The lowest energy per electron in the attractive Hubbard model on the Lieb lattice

Spin-½ electrons move on an infinite two-dimensional lattice with sites A, B and C in each cell. Each cell's bonds, with the far end's cell offset in brackets, are A–B, A–C, B–A(1,0), C–A(0,1). Coordination numbers are 4 for A, and 2 for B and C.

  H = −Σ_bonds t T_ij + Σ_sites U d_i,

with T_ij = Σ_σ (c†_iσ c_jσ + h.c.), n_i = n_i↑ + n_i↓ and d_i = n_i↑ n_i↓. Here t = 1 and U = −3. What is the least x = x_c for which H + xN ≥ 0 at every electron number N? Then −x_c is the infimum of the energy per electron.

Bounds are rounded outwards (lower ones down, upper ones up), and Lanczos's values of Δ up. Percentages come from the printed bounds.

A lower bound on x_c. A pair of energy Δ shows that x_c ≥ −Δ/2. At wave vector k the one-electron levels solve ε³ − (4 + 2 cos k₁ + 2 cos k₂)ε = 0. Apply 2 c†_A↑ c†_A↓ + c†_B↑ c†_B↓ + c†_C↑ c†_C↓, summed over the cells R with phase exp(ik·R) at k = (0, 0), to the empty lattice. Lanczos's recursion from this state has the diagonal elements −3, 0, 0, 0, 0 and squared couplings 12, 8, 6, 38/3. Two vectors give Δ = −1.5 − √(2.25 + 12) ≤ −5.2749, and further ones −5.7517, −5.8565 and −5.9317.
A larger basis has every configuration, up to translation, that H reaches in a few steps from a pair within one site. With 131 of them, the lowest Δ is about −5.956 at k = (0, 0), −5.812 at (0, π/2), −5.624 at (0, π), −5.816 at (π/3, π/3), −5.438 at (2π/3, 2π/3), −5.426 at (π, π/2) and −5.101 at (π, π). At k = (0, 0) the proved bounds are:
steps | configurations | x_c is at least
1 | 11 | 2.6374
2 | 27 | 2.8758
3 | 51 | 2.9320
4 | 91 | 2.9665
6 | 191 | 2.9841
9 | 399 | 2.9886
12 | 707 | 2.9891
One electron at k = (0, 0) has energy at most −2.8284, so x_c ≥ 2.8284, which is no better.

An upper bound. Spread the terms of one cell of H + xN over equivalent places in a cluster operator h. The whole is then a positive sum of symmetric copies of h, so if the empty state is lowest in each, it is an exact ground state. The table has the least x for which this was proved, with each type of term's total shared equally and with the shares optimized. The equivalent sites are B ~ C. Sites are named by position, so B10 is site B of cell (1,0).
row | sites | bonds | equal weights | optimized | excess over 2.9891 | seconds
(a) | A00 B00 | 1 | 3.677 | 3.677 | 23% | <0.1
(b) | A00 B00 C00 | 2 | 3.528 | 3.528 | 18% | <0.1
(c) | A00 B00 A10 | 2 | 3.427 | 3.427 | 15% | <0.1
(d) | B01 C10 A11 B11 | 3 | 3.427 | 3.427 | 15% | <0.1
(e) | A00 B00 C00 A01 | 3 | 3.653 | 3.353 | 12% | <0.1
(f) | B01 C10 A11 B11 C11 | 4 | 3.353 | 3.353 | 12% | <0.1
(g) | A01 B01 C10 A11 B11 C11 | 5 | 3.870 | 3.253 | 8.8% | 0.2
(h) | B00 B01 A10 B10 C10 A11 B11 | 6 | 3.457 | 3.244 | 8.5% | 0.6
(i) | A01 B01 A10 C10 A11 B11 C11 | 6 | 4.042 | 3.204 | 7.2% | 0.7
(j) | A00 B00 C00 A01 B01 A10 C10 A11 | 8 | 3.224 | 3.224 | 7.9% | 2

Row (a), with sites numbered from 1 as listed, has bonds 12. At x = 3.68, take
  h = −4 T_12 − 3 d_1 − 6 d_2 + 3.68 n_1 + 7.36 n_2.
With 1, 2, … electrons the lowest levels are all positive: about 1.12, 0.01, 8.05, 13.08. So x_c ≤ 3.68. The table's 3.677 has a separate certificate, not shown, with less rounded coefficients.

Row (b) has bonds 12 13. At x = 3.53, take
  h = −4(T_12 + T_13)/2 − 3 d_1 − 6(d_2 + d_3)/2 + 3.53 n_1 + 7.06(n_2 + n_3)/2.
The levels are all positive: about 0.70, 0.006, 2.82, 4.07, 8.82, 12.18. So x_c ≤ 3.53. The table's 3.528 has a separate certificate.

Row (e) has bonds 12 13 34. At x = 3.36, take
  h = −1.073 T_12 − 2 T_13 − 0.927 T_34 − 3.342 d_1 + 0.342 d_4 − 1.163 d_2 − 4.837 d_3 + 3.098 n_1 + 0.262 n_4 + 1.583 n_2 + 5.137 n_3.
The levels are all positive: about 0.01, 0.01, 0.34, 0.80, 2.65, 3.74, 8.62, 11.16. So x_c ≤ 3.36. The table's 3.353 has a separate certificate.

Row (g) has bonds 12 24 34 45 46. At x = 3.26, take
  h = −0.52 T_12 − 1.296 T_24 − 2.184(T_34 + T_45 + T_46)/3 + 0.216 d_1 − 3.216 d_4 − 3.125 d_2 − 2.875(d_3 + d_5 + d_6)/3 + 0.128 n_1 + 3.132 n_4 + 3.176 n_2 + 3.344(n_3 + n_5 + n_6)/3.
The levels are all positive: about 0.004, 0.008, 0.14, 0.40, 1.29, 1.61, 2.53, 2.82, 4.50, 5.38, 8.69, 10.56. So x_c ≤ 3.26. The table's 3.253 has a separate certificate.

Row (i) is best, and equal weights reach only 3.224. Result: 2.9891 ≤ x_c ≤ 3.204. So no larger complex can lie more than 0.2149 per electron below the best of the trial states. The upper bound comes from row (i), by a separate certificate that is not shown.